Lehmann's bounds on three ¹A₁ levels of BH₃⁶⁺ (triangle with a tail, R = 1.25 bohr)

Two electrons move in the continuum around fixed nuclei: H(1), H(2) and B form an equilateral triangle of side R, and H(3) is a distance R beyond B, on the line from the triangle's centre, where R = 1.25. In atomic units Ĥ = h₁ + h₂ + 1/r₁₂, with h = −∇²/2 − 1/r_H(1) − 1/r_H(2) − 5/r_B − 1/r_H(3). Energies omit the nuclear repulsion, 1/1.25 + 3·5/1.25 + 2·1/2.415 ≈ 13.628. The point group is C2v, with H(1) at (0, 0.63, −0.97), H(2) at (0, −0.63, −0.97), B at (0, 0, 0.11) and H(3) at (0, 0, 1.36). In the sector ¹A₁ (totally symmetric), the levels are E₀ ≤ E₁ ≤ …, with each multiplet counted once. Enclose the lowest few together.

Energy bounds are rounded outwards (lower ones and ρ down, upper ones up), and certified gaps are rounded up. Heights above E₀ and their percentages come from the printed bounds.

The states of h below −1.54 are counted by the eigenvalues above 1 of its Birman–Schwinger kernel. Expanding that in 2024 Sturmians, with a bound on the rest, shows that eigenvalue number 31 is at most 0.939, so there are only 30: 13×a₁ + 7×b₂ + 7×b₁ + 3×a₂. Gaussian orbitals |i⟩ approximate those, and 6×a₁ + 3×b₂ + 3×b₁ + a₂ more allow for correlation. Bounds on their residuals prove h ≥ Σ eᵢ|i⟩⟨i| − 1.54(1 − P), where P projects on all 43. These are the main ones used below, with their radius about the centre of charge, their mean inverse distance from each kind of centre (which shows where they sit) and their e:

orbital | √⟨r²⟩ | ⟨1/r_H(1)⟩ | ⟨1/r_B⟩ | ⟨1/r_H(3)⟩ | e
1a₁ | 0.364 | 0.80 | 5.00 | 0.80 | −14.906
2a₁ | 1.03 | 1.21 | 1.26 | 0.61 | −5.991
3a₁ | 1.22 | 0.58 | 1.32 | 1.25 | −5.373
4a₁ | 1.5 | 0.79 | 0.84 | 0.79 | −3.546
5a₁ | 1.9 | 0.69 | 0.82 | 0.71 | −3.156
6a₁ | 1.7 | 0.61 | 0.71 | 0.52 | −2.974
7a₁ | 2.3 | 0.44 | 0.72 | 0.62 | −2.741

Without repulsion a configuration has its bare energy, the sum of its e. A state with an electron outside P is only known to lie above −14.906 − 1.54 = −16.446, a ceiling on every bound from these orbitals. Bazley's projection restores part of the repulsion: by Cauchy–Schwarz, 1/r₁₂ is at least the operator that is (Q r₁₂ Q)⁻¹ on a set Q of configurations and 0 elsewhere, so that replacement lowers every level.

Alone in Q, a configuration is lifted by 1/⟨r₁₂⟩, which is less than its true ⟨1/r₁₂⟩, while the others stay at their bare energies. The lowest few are:

sector | configuration | bare | ⟨r₁₂⟩ | bare + 1/⟨r₁₂⟩ | ⟨1/r₁₂⟩
¹A₁ | (1a₁)² | −14.906 − 14.906 = −29.812 | 0.4376 | −27.53 | 3.13
¹A₁ | 1a₁ 2a₁ | −14.906 − 5.991 = −20.897 | 1.030 | −19.93 | 1.28
¹A₁ | 1a₁ 3a₁ | −14.906 − 5.373 = −20.279 | 1.113 | −19.38 | 1.25
¹A₁ | 1a₁ 4a₁ | −14.906 − 3.546 = −18.452 | 1.485 | −17.78 | 0.827
¹A₁ | 1a₁ 5a₁ | −14.906 − 3.156 = −18.062 | 1.764 | −17.50 | 0.838
¹A₁ | 1a₁ 6a₁ | −14.906 − 2.974 = −17.880 | 1.661 | −17.28 | 0.708
¹A₁ | 1a₁ 7a₁ | −14.906 − 2.741 = −17.647 | 2.150 | −17.18 | 0.679

That projection supplies a ρ ≤ Eₙ. Take the lowest n Ritz functions ψ of K correlated Gaussians, with upper bounds λ and residuals r = (Ĥ − λ)ψ. If their matrix of (Ĥ − x)(Ĥ − ρ) has k negative eigenvalues, then at least k levels lie between x and ρ, so Eₙ₋ₖ > x. That is Lehmann's bound. Even with half its kinetic energy, h is certified to stay above −30. So with T the electrons' kinetic energy and any s > 0, Ĥ + c ≥ (T + s)/2 for c = 60 + s/2. Dividing the product by Ĥ + c gives a weighted bound, in which (ρ + c)μ takes the place of ‖r‖² when x is near λ, for a certified μ ≥ 2⟨r|(T + s)⁻¹|r⟩. For comparison, "one by one" estimates the gap from applying that to single functions from the top down, each taking as its ρ the better of the result for the level above and Bazley's bound on it.

¹A₁ has 19·20/2 (a₁⊗a₁) + 10·11/2 (b₂⊗b₂) + 10·11/2 (b₁⊗b₁) + 4·5/2 (a₂⊗a₂) = 310 configurations. With Q made from the lowest orbitals:

orbitals | size of Q | E₀ ≥ | E₁ ≥ | E₂ ≥ | E₃ ≥
1 | 1 | −27.527 | −20.897 | −20.279 | −18.452
2 | 3 | −27.508 | −20.279 | −19.913 | −18.452
3 | 4 | −27.505 | −20.279 | −19.911 | −18.452
4 | 7 | −27.451 | −19.912 | −19.335 | −18.452
6 | 12 | −27.439 | −19.903 | −19.330 | −18.062
9 | 21 | −27.435 | −19.855 | −19.324 | −17.880
13 | 34 | −27.431 | −19.853 | −19.324 | −17.760
30 | 153 | −27.397 | −19.836 | −19.269 | −17.736
36 | 216 | −27.386 | −19.828 | −19.260 | −17.716
43 | 310 | −27.104 | −19.756 | −19.166 | −17.690

Take n = 3, ρ = −17.69, s = 20 and c = 70. In brackets is each Ritz value's gap to its weighted lower bound, with both rounded outwards:

K | λ₀ | λ₁ | λ₂ | seconds
12 | −26.785 (0.695) | −19.499 (6.662) | −18.958 (4.356) | 0.9
24 | −26.819 (0.227) | −19.681 (1.454) | −19.079 (1.821) | 2.0
48 | −26.833 (0.028) | −19.710 (0.200) | −19.107 (0.344) | 5.0
96 | −26.8352 (0.0029) | −19.713 (0.024) | −19.112 (0.046) | 16
192 | −26.83538 (0.00037) | −19.7142 (0.0032) | −19.1130 (0.0049) | 52
384 | −26.835408 (0.000064) | −19.71425 (0.00055) | −19.11306 (0.00083) | 210

At K = 384, the certified gaps compare with the estimates from the matrix's diagonal alone:

level | ‖r‖²/(ρ − λ) | unweighted gap | μ(ρ + c)/(ρ − λ) | weighted gap | one by one
E₀ | 4.44/9.145408 ≈ 0.49 | 0.50 | 1.11×10⁻⁵·52.31/9.145408 ≈ 6.3×10⁻⁵ | 0.000064 | 7.8×10⁻⁵
E₁ | 3.49/2.02425 ≈ 1.7 | 2.0 | 2.10×10⁻⁵·52.31/2.02425 ≈ 0.00054 | 0.00055 | 0.0018
E₂ | 3.35/1.42306 ≈ 2.4 | 2.1 | 2.23×10⁻⁵·52.31/1.42306 ≈ 0.00082 | 0.00083 | 0.00082

level | leading configurations (uncertified) | best enclosure | height above E₀
E₀ | (1a₁)² 98% | [−26.835472, −26.835408] | —
E₁ | 1a₁ 2a₁ 96% | [−19.71480, −19.71425] | [7.120608, 7.121222] (±0.0043%)
E₂ | 1a₁ 3a₁ 95% | [−19.11389, −19.11306] | [7.721518, 7.722412] (±0.0058%)